Three lower bounds compared for a quadratic-plus-quartic potential on the half-line

(a) A particle on the half-line x > 0, with ψ(0) = 0, has H = −d²/dx² + V with V = 2x⁴ + x²/4 (ħ²/2m = 1). E₀ is its lowest energy. Bound E₀ by a solvable potential, by a factorization and by Temple's inequality.
(b) As in (a), with V = 2x⁴ + x².

Bounds are rounded outwards (lower ones down, upper ones up), and energy variances are rounded up. Gaps, percentages and ratios of misses come from the rounded numbers as printed.

(a) Writing ψ = xf(x) makes f a radial function in 3 dimensions, with ∇²f = f″ + 2f′/x and weight x².

The harmonic potential V₀ = 4x² has levels eₙ = 2(4n + 3). Since
  V − V₀ + 9/5 = 2x⁴ − 15x²/4 + 9/5 = 2(x² − 15/16)² + 27/640 ≥ 0
min–max gives E₀ ≥ 6 − 9/5 = 21/5.

For real W(x), integrating ‖f′ + Wf‖² by parts gives H = A†A + U, with A = d/dx + W and U = V + div W − W², where div W = W′ + 2W/x (it is enough to treat f that vanish near x = 0). As A†A ≥ 0, E₀ ≥ inf U, and a number lies under U if the difference can be written with no negative term. With W = bx² + ax, U = (2 − b²)x⁴ − 2abx³ + (1/4 − a²)x² + 4bx + 3a, and inf U is largest near a = 1.56 and b = 0.485. For W = 11x²/20 + 31x/20,
  div W = 11x/5 + 93/20 and W² = 121x⁴/400 + 341x³/200 + 961x²/400
  U = 679x⁴/400 − 341x³/200 − 861x²/400 + 11x/5 + 93/20
  U − 93/20 = (679/400)x²(x − 1)² + (539/320)x(x − 8/7)² + 9x³/1600 ≥ 0
so E₀ ≥ 93/20 = 4.65.

Let E₁ be the next level. The harmonic potential V₀ = 25x²/4 has levels eₙ = (5/2)(4n + 3). Since
  V − V₀ + 9/2 = 2x⁴ − 6x² + 9/2 = 2(x² − 3/2)² ≥ 0
min–max gives E₁ ≥ 35/2 − 9/2 = 13. If E₁ ≥ ρ, then (H − E₀)(H − ρ) ≥ 0, so a state of mean energy η < ρ and variance σ² gives Temple's bounds η − σ²/(ρ − η) ≤ E₀ ≤ η.

For f = (1 + 2x²/3)φ with φ = e^(−3x²/2), (H − 5)f = (4x⁶/3 − 23x⁴/6 + 23x²/12)φ. Averaging over the normalized φ², ⟨xⁿ⁺²⟩/⟨xⁿ⟩ = (n + 3)/6, so ⟨x²⟩ = 1/2, ⟨x⁴⟩ = 5/12, ⟨x⁶⟩ = 35/72, ⟨x⁸⟩ = 35/48, ⟨x¹⁰⟩ = 385/288 and ⟨x¹²⟩ = 5005/1728. Then
  ‖f‖² = ⟨4x⁴/9 + 4x²/3 + 1⟩ = 5/27 + 2/3 + 1 = 50/27
  (f, (H − 5)f) = ⟨8x⁸/9 − 11x⁶/9 − 23x⁴/9 + 23x²/12⟩ = 35/54 − 385/648 − 115/108 + 23/24 = −17/324
  ‖(H − 5)f‖² = ⟨16x¹²/9 − 92x¹⁰/9 + 713x⁸/36 − 529x⁶/36 + 529x⁴/144⟩ = 5005/972 − 8855/648 + 24955/1728 − 18515/2592 + 2645/1728 = 2435/7776
so η = 5 + (−17/324)/(50/27) = 2983/600 and σ² = (2435/7776)/(50/27) − (17/600)² < 0.169. Thus E₀ ≥ 2983/600 − 0.169/(13 − 2983/600) > 4.9506.

So 4.9506 ≤ E₀ ≤ 4.9717, a gap of 0.43% of the zero-point energy. Numerically (uncertified) E₀ ≈ 4.96442. On the same scale the lower bounds 4.2000, 4.6500 and 4.9506 miss it by 15%, 6.3% and 0.28%, and the upper by 0.15%. Here Temple's inequality comes 0.31442/0.01382 ≈ 23 times closer than the factorization.

(b) The harmonic potential V₀ = 4x² has levels eₙ = 2(4n + 3). Since
  V − V₀ + 9/8 = 2x⁴ − 3x² + 9/8 = 2(x² − 3/4)² ≥ 0
min–max gives E₀ ≥ 6 − 9/8 = 39/8.

With W = kx² + bx + a, U = (2 − k²)x⁴ − 2bkx³ + (−2ak − b² + 1)x² + (4k − 2ab)x + 3b − a² + 2a/x, and inf U is largest near a = 0.158, b = 1.20 and k = 0.883. For W = 13x²/15 + 6x/5 + 1/6,
  div W = 52x/15 + 18/5 + 1/(3x) and W² = 169x⁴/225 + 52x³/25 + 389x²/225 + 2x/5 + 1/36
  U = 281x⁴/225 − 52x³/25 − 164x²/225 + 46x/15 + 643/180 + 1/(3x)
  x(U − 27/5) = 281x⁵/225 − 52x⁴/25 − 164x³/225 + 46x²/15 − 329x/180 + 1/3 = (x − 1)²[(x − 1/2)²(281x/225 + 137/150) + (56/75)(x − 3/8)²] + x⁴/150 + x³/180 ≥ 0
so E₀ ≥ 27/5 = 5.4.

The harmonic potential V₀ = 25x²/4 has levels eₙ = (5/2)(4n + 3). Since
  V − V₀ + 7/2 = 2x⁴ − 21x²/4 + 7/2 = 2(x² − 21/16)² + 7/128 ≥ 0
min–max gives E₁ ≥ 35/2 − 7/2 = 14.

For f = φ = e^(−5x²/4), (H − 15/2)f = (2x⁴ − 21x²/4)φ. Averaging over the normalized φ², ⟨xⁿ⁺²⟩/⟨xⁿ⟩ = (n + 3)/5, so ⟨x²⟩ = 3/5, ⟨x⁴⟩ = 3/5, ⟨x⁶⟩ = 21/25 and ⟨x⁸⟩ = 189/125. Then
  (f, (H − 15/2)f) = ⟨2x⁴ − 21x²/4⟩ = 6/5 − 63/20 = −39/20
  ‖(H − 15/2)f‖² = ⟨4x⁸ − 21x⁶ + 441x⁴/16⟩ = 756/125 − 441/25 + 1323/80 = 9891/2000
so η = 15/2 − 39/20 = 111/20 and σ² = 9891/2000 − (39/20)² = 1143/1000. Thus E₀ ≥ 111/20 − (1143/1000)/(14 − 111/20) = 91509/16900 > 5.414.

So 5.414 ≤ E₀ ≤ 5.550, a gap of 2.5% of the zero-point energy. Numerically (uncertified) E₀ ≈ 5.4758. On the same scale the lower bounds 4.875, 5.400 and 5.414 miss it by 11%, 1.4% and 1.1%, and the upper by 1.4%. Here Temple's inequality comes 0.0758/0.0618 ≈ 1.2 times closer than the factorization.